Ground-state conditions on ⟨X⟩ for the transverse-field Ising antiferromagnet on the hyperkagome lattice, h = 1.2

Spins 1/2 with Pauli matrices X, Y, Z sit on the infinite hyperkagome lattice (corner-sharing triangles in three dimensions). Its 3D cell has six sites (A1 to A6), and A4(0,1,0) is A4 shifted by (0,1,0) cells. Each cell's twelve bonds are equivalent, with J = 1: A1–A2, A1–A3, A1–A4, A1–A5, A2–A4(0,1,0), A2–A5, A2–A6(1,1,0), A3–A4, A3–A5(0,0,1), A3–A6, A4–A6(1,0,0), A5–A6(0,0,−1).
H = Σ J ZᵢZⱼ − h Σ Xᵢ counts each bond once, with h = 1.2. Bound x, the mean of ⟨X⟩ over the sites, from both sides, for every periodic state that has the least energy per site, e.

Bounds and ranges are rounded outwards (lower ends down, upper ends up). Widths and percentages come from the printed numbers.

Let z be the mean of ⟨ZZ⟩ over the bonds and x that of ⟨X⟩ over the sites. Then e = 2z − 1.2 x. A ground state is stationary, ⟨[H, O]⟩ = 0 for any local O. It is also stable, ⟨P†[H, P]⟩ ≥ 0, as no local operator P can lower its energy (Bratteli–Kishimoto–Robinson). Both conditions are linear in the state, so they survive averaging over symmetries.

Call A1 site 0 and its neighbours A2, A3, A4, A5 sites 1 to 4. Then
  [H, Z₀]/2i = 1.2 Y₀
  [H, Y₀]/2i = −1.2 Z₀ − X₀Z₁ − X₀Z₂ − X₀Z₃ − X₀Z₄
For P = aZ₀ + ibY₀, stability reads a²(1.2 x) + 2ab(1.2) + b²(1.2 x − 4z) ≥ 0 for all real a and b. So x > 0 and, since |⟨ZZ⟩| ≤ 1, the determinant gives 1.2 x² + 4x ≥ 1.2. That alone proves x ≥ 0.276.
Stationarity of Y₀Z₁, with equivalent strings merged, is
  −x + 1.2 ⟨Y₀Y₁⟩ − 1.2 z − ⟨X₀Z₁Z₂⟩ − ⟨X₀Z₁Z₃⟩ − ⟨X₀Z₁Z₄⟩ = 0.

Any state bounds e from above. These repeat a unit along the given cell vectors, perhaps with commuting or disjoint gates on top, so that interval arithmetic can evaluate them on the infinite lattice.
optimized unit | repeated by | e ≤
six unentangled spins | (1,0,0) (0,1,0) (0,0,1) | −1.3066
six spins with 12 commuting gates exp(−iθSᶻSᶻ), one a bond, in local axes | (1,0,0) (0,1,0) (0,0,1) | −1.4569
one 13-site and one 11-site cluster | (1,2,1) (1,1,−1) (1,0,1) | −1.4031
one 13-site and one 11-site cluster joined by five 4-site gates | (1,2,0) (1,1,2) (1,0,0) | −1.4778

The matrix ⟨P†Q⟩ over any list of operators is positive semidefinite in every state. A ground state averaged over symmetries keeps its energy, so entries can be equated under translations and 24 point operations, and many vanish or coincide by spin symmetries and time reversal. Optimizing over the remaining entries, or moments, is a semidefinite program, whose dual certificate is verified in interval arithmetic. The list is centred on A1, with 1 included, and reach is the sum of an operator's sites' distances from the centre, in bonds. This positivity uses X, Y, Z to reach 3 (87); H's own bond strings to reach 4 (18); other Pauli strings on bonds to reach 3 (112); products of spins two steps apart to reach 2 (108). Stability uses X, Y, Z to reach 3 (87); bond strings to reach 1 (36). The equations come from those short products O of two listed operators whose commutator needs no new moment. Each row minimizes and maximizes x, and also e where no trial energy is assumed.
row | constraints | moments | equations | x | width, of the possible 2 | e | seconds for x
1 | positivity, and e at most the unentangled state's | 1145 | 0 | 0.535 to 0.994 | 23% | ≥ −1.4916 | 4
2 | positivity, and e at most the best trial state's | 1145 | 0 | 0.765 to 0.899 | 6.7% | ≥ −1.4916 | 5
3 | positivity and stationarity, with no trial state | 1145 | 52 | −0.768 to 0.857 | 81% | −1.4915 to 2.1821 | 4
4 | row 3, and stability for P on one site | 1145 | 52 | 0.626 to 0.857 | 12% | −1.4915 to −1.2311 | 5
5 | row 3, and stability for sums of one-site operators | 1253 | 84 | 0.662 to 0.857 | 9.8% | −1.4915 to −1.3340 | 6
6 | row 5, with bond strings in those sums | 1495 | 144 | 0.797 to 0.855 | 2.9% | −1.4915 to −1.4597 | 8
7 | row 6 without stationarity | 1495 | 0 | 0.784 to 0.862 | 3.9% | −1.4916 to −1.4535 | 8
8 | row 6, and e at most the best trial state's | 1495 | 144 | 0.814 to 0.855 | 2.1% | ≥ −1.4915 | 7
9 | row 8 with longer lists | 3524 | 225 | 0.821 to 0.851 | 1.5% | ≥ −1.4905 | 68

A row inherits any bound of a row whose constraints it includes, where that is tighter than its own solve gave. Row 9 takes H's own bond strings to reach 5 (34); other Pauli strings on bonds to reach 4 (144); products of spins two steps apart to reach 3 (180); three-spin products to reach 2 (162) for positivity and bond strings to reach 2 (54) for stability. The trial energy alone (row 2) leaves a window of 0.134, stability and stationarity alone (row 6) leave 0.058, and together (row 8) they leave 0.041. With no wavefunction at all, the conditions prove e ≤ −1.4597, which beats the unentangled state but not the best one.

The rows' certificates aren't printed. Row 9 gives the best lower bound on e, and a trial state the best upper one. So −1.4905 ≤ e ≤ −1.4778, which is 0.1712 to 0.1839 below the unentangled state's −1.3066. Diagonalizing 12 sites with periods (1,1,0) (1,0,1) (0,1,1) gives an uncertified −1.4959, which the lower bound rules out for the infinite lattice.
The result is 0.821 ≤ x ≤ 0.851, from row 9. The unentangled state has 0.733, which is ruled out, and the best trial state has 0.854, which is ruled out. Row 8 also bounds other symmetry-averaged means:
mean | proved range
z | −0.251 to −0.227
ZZ on A1–A6 (2 steps apart) | −0.018 to 0.189
ZZ on A1–A2(0,−1,0) (2 steps apart) | −0.028 to 0.179
ZZ on A1–A2(0,0,1) (3 steps apart) | −0.125 to 0.102
ZZ on A1–A2(−1,−1,0) (3 steps apart) | −0.190 to 0.132
ZZ on A1–A1(1,0,0) (4 steps apart) | −0.236 to 0.252

At other fields, row 6 needs no trial state to give:
h | x | e | width of e's range, relative to its lower end
0.45 | 0.402 to 0.721 | −0.9246 to −0.7501 | 19%
0.7 | 0.568 to 0.776 | −1.0975 to −0.9946 | 9.4%
0.95 | 0.699 to 0.820 | −1.2877 to −1.2285 | 4.6%
1.45 | 0.857 to 0.883 | −1.7055 to −1.6904 | 0.89%
1.7 | 0.892 to 0.904 | −1.9271 to −1.9197 | 0.38%
2.2 | 0.930 to 0.934 | −2.3854 to −2.3832 | 0.092%